Ground state of 6 logarithmic charges on the half-line x > −6 beside 2 fixed charges

6 classical unit charges move on the half-line x > −6, with the pair energy −ln|x − x′|. Each also has the energy U(x) = (1/2)x − 5 ln|x + 6| − 5 ln|x|, from a uniform field, a charge 5 fixed at −6 and a charge 5 fixed at 0. Find the lowest energy E₀, and how many charges lie on each side of 0.

Bounds, including the cost of any other n, are rounded outwards (lower ones down, upper ones up). Gaps come from the printed bounds.

With the order fixed, and the number n of charges left of 0, every term is convex, so the energy lies above its tangent plane and a stationary point is that sector's minimum. Following Stieltjes, let y = Π(x − x_i). The force on x_i from the other mobile charges is y″/(2y′), and must equal U′ = 1/2 − 5/(x + 6) − 5/x. So (x² + 6x)y″ + (−x² + 14x + 60)y′ vanishes at all 6 zeros of y, and is a multiple of y. The leading power fixes the factor as −6x + λ, with λ still free.

Moving −6xy to the left leaves a tridiagonal eigenvalue problem for λ:
1 ↦ 6x
x ↦ 5x² + 14x + 60
x² ↦ 4x³ + 30x² + 132x
x³ ↦ 3x⁴ + 48x³ + 216x²
x⁴ ↦ 2x⁵ + 68x⁴ + 312x³
x⁵ ↦ x⁶ + 90x⁵ + 420x⁴
x⁶ ↦ 114x⁶ + 540x⁵
The leading minors of λ minus this matrix, by the three-term recursion, are
λ
λ² − 14λ − 360
λ³ − 44λ² − 600λ + 10800
λ⁴ − 92λ³ + 648λ² + 51696λ − 207360
λ⁵ − 160λ⁴ + 5968λ³ + 48816λ² − 3161088λ + 3991680
λ⁶ − 250λ⁵ + 19528λ⁴ − 411024λ³ − 8098848λ² + 245064960λ − 185068800
λ⁷ − 364λ⁶ + 47488λ⁵ − 2550816λ⁴ + 35535168λ³ + 1141972992λ² − 26415486720λ + 18942336000

The last has 7 real roots. Each gives a y with a different n, as isolating its zeros in interval arithmetic shows, so every sector is covered. Σx and E use the unrounded zeros.
λ | Σx | zeros | n | E, at least
−21.2 | 135.2 | 8.232, 12.815, 17.95, 23.958, 31.277, 40.968 | 0 | −158.052303
0.741 | 113.259 | −3.617, 10.402, 15.854, 22.013, 29.425, 39.181 | 1 | −154.5994
23.927 | 90.073 | −4.127, −2.878, 13.085, 19.637, 27.24, 37.116 | 2 | −147.0764
48.643 | 65.357 | −4.445, −3.45, −2.345, 16.434, 24.522, 34.641 | 3 | −135.5002
75.074 | 38.926 | −4.673, −3.835, −2.926, −1.944, 20.788, 31.515 | 4 | −119.7552
103.332 | 10.668 | −4.848, −4.123, −3.339, −2.506, −1.635, 27.119 | 5 | −99.6353
133.484 | −19.484 | −4.988, −4.35, −3.66, −2.926, −2.166, −1.393 | 6 | −74.8201
Each sector attains its E, so −158.052303 ≤ E₀ ≤ −158.052302, with n = 0. Any other n costs at least 3.4 more. For n = 0, y ≈ x⁶ − 135.2x⁵ + 7247x⁴ − 196600x³ + 2835000x² − 20540000x + 58130000.

Cluster bounds, for comparison. Averaging over all subsets of m charges, E is 30/(m(m − 1)) times the mean energy of a subset in the weaker field tU, with t = (m − 1)/5. The same equation gives a subset's minimum. The last column is the gap per pair, relative to the unit coupling.
m | t | best positions | minimum | factor | lower bound | gap
2 | 1/5 | 11.415, 33.625 | −11.08353 | 15 | −166.253 | 55%
3 | 2/5 | 9.877, 20.81, 36.897 | −32.44202 | 5 | −162.211 | 28%
4 | 3/5 | 9.084, 16.453, 25.812, 38.775 | −64.07859 | 5/2 | −160.197 | 14%
5 | 4/5 | 8.583, 14.206, 20.821, 29.012, 40.04 | −105.95651 | 3/2 | −158.935 | 5.9%